Temple's bound for an excited level of LiH₂⁴⁺ as a bent triatomic

Nuclei 1–3, of charges 1, 3, 1, are fixed in the xy plane with R₁₂ = 2.5, R₂₃ = 2.5 and an angle of 120° at 2, which the x axis bisects. An electron in ℝ³, at distances r₁, r₂, r₃ from them, has H = −½Δ − 1/r₁ − 3/r₂ − 1/r₃ in atomic units. We enclose the lowest level E that transforms like z under C₂v, about the centroid, from a trial function's mean ⟨H⟩ and variance σ².

Bounds are rounded outwards (lower ones down, upper ones up), and gaps come from the printed numbers. Each basis's ⟨H⟩ and Eckart's numerator are rounded up, and ρ and Eckart's denominator down.

The point group C₂v makes the sites within {1,3} equivalent. The distances, which the sums use unrounded, are
site | to 1 | to 2 | to 3 | others' charge/distance, summed
1 | 0 | 2.5 | 4.33 | 1.43
2 | 2.5 | 0 | 2.5 | 0.800

All trial functions below have E's symmetry. If ρ is at most the next level of that symmetry, then ⟨(H−E)(H−ρ)⟩ ≥ 0, so E ≥ ⟨H⟩ − σ²/(ρ − ⟨H⟩) once ⟨H⟩ < ρ. Birman–Schwinger with N Sturmian shells on each of the 3 sites and a bounded tail certifies these floors under the first three such levels:
N | lowest | second | third | time
2 | −2.36 | −1.67 | −1.39 | 10 ms
4 | −1.94 | −1.19 | −1.06 | 20 ms
6 | −1.88 | −1.14 | −1.01 | 20 ms
8 | −1.87 | −1.13 | −0.998 | 50 ms
12 | −1.87 | −1.13 | −0.994 | 0.4 s
18 | −1.860 | −1.125 | −0.9919 | 6.1 s
So take ρ = −1.13.

Now give each site Gaussians with exponents 0.025×2.5ʲ, j = 0–16 for p, 0–7 for d and 2–5 for f, and keep their combinations of that symmetry; the interval integrals take 1.4 s. Temple uses the Ritz vector, and Lehmann's bound is Temple's maximized over the basis, which grows in j or in angular momentum, whichever gives the smaller σ². The split is the percentage of σ² within 0.08 of a site, from 0.08 to 0.8, and beyond 0.8 (uncertified).
basis | size | ⟨H⟩ | σ² ≤ | split | Temple | Lehmann | its gap/(−E)
p, j≤4 | 10 | −1.830 | 0.220 | 1/80/19 | −2.15 | −1.99 | 8.6%
p, j≤6 | 14 | −1.8513 | 0.0433 | 13/64/23 | −1.912 | −1.902 | 2.7%
p, j≤8 | 18 | −1.8516 | 0.0127 | 17/9/74 | −1.870 | −1.868 | 0.88%
pd, j≤8 | 42 | −1.85826 | 0.00441 | 47/17/36 | −1.8644 | −1.8640 | 0.31%
pd, j≤11 | 48 | −1.85827 | 0.00182 | 4/7/89 | −1.8608 | −1.8605 | 0.12%
pdf, j≤11 | 68 | −1.858661 | 0.000386 | 16/14/70 | −1.85920 | −1.85909 | 0.023%
pdf, j≤16 | 78 | −1.858662 | 0.000335 | 3/16/81 | −1.85913 | −1.85902 | 0.019%
In the last row Temple's bound is 0.000335/0.729 ≈ 0.00046 under ⟨H⟩, and beats the Sturmian floor −1.860.

Raising the top exponent from 6.1 to 38 divides σ² by 3.4 and lifts Temple's bound by 0.042, while the unrounded ⟨H⟩ moves by 0.0004. In the row p, j≤4, Lehmann's vector cuts Temple's error, measured from −1.858662, 2.2-fold although only 70% of it is the wanted state; 8% is the last row's second Ritz state, at −1.12.

Leaving out some of the 78 functions moves the two unrounded bounds as follows:
left out | ⟨H⟩ rises by | Lehmann falls by
j>8 | 4.0×10⁻⁶ | 0.0032
exponents up to 0.0625 | 5.6×10⁻⁶ | 1.1×10⁻⁵
d | 0.0049 | 0.0021
f | 0.00039 | 0.0014
those on {1,3} | 0.0013 | 0.0017
those on {2} | 0.24 | 0.097

With ρ = −1.67 from N = 2, Temple's last gap would be 0.0018 in place of 0.00046. Lehmann's method with two levels under ρ = −0.992 gives E ≥ −1.85890. Its floor for the second level of this symmetry is no better than the Sturmian one, which, with the second Ritz value, puts that level in [−1.1250, −1.1237], which is [0.7336, 0.7352] above E. By Eckart's inequality, at most (⟨H⟩ − E)/(ρ − E) ≤ 0.00024/0.728 ≤ 0.00033 of the last Ritz vector's squared norm lies outside the true state. Altogether −1.8589 ≤ E ≤ −1.858662.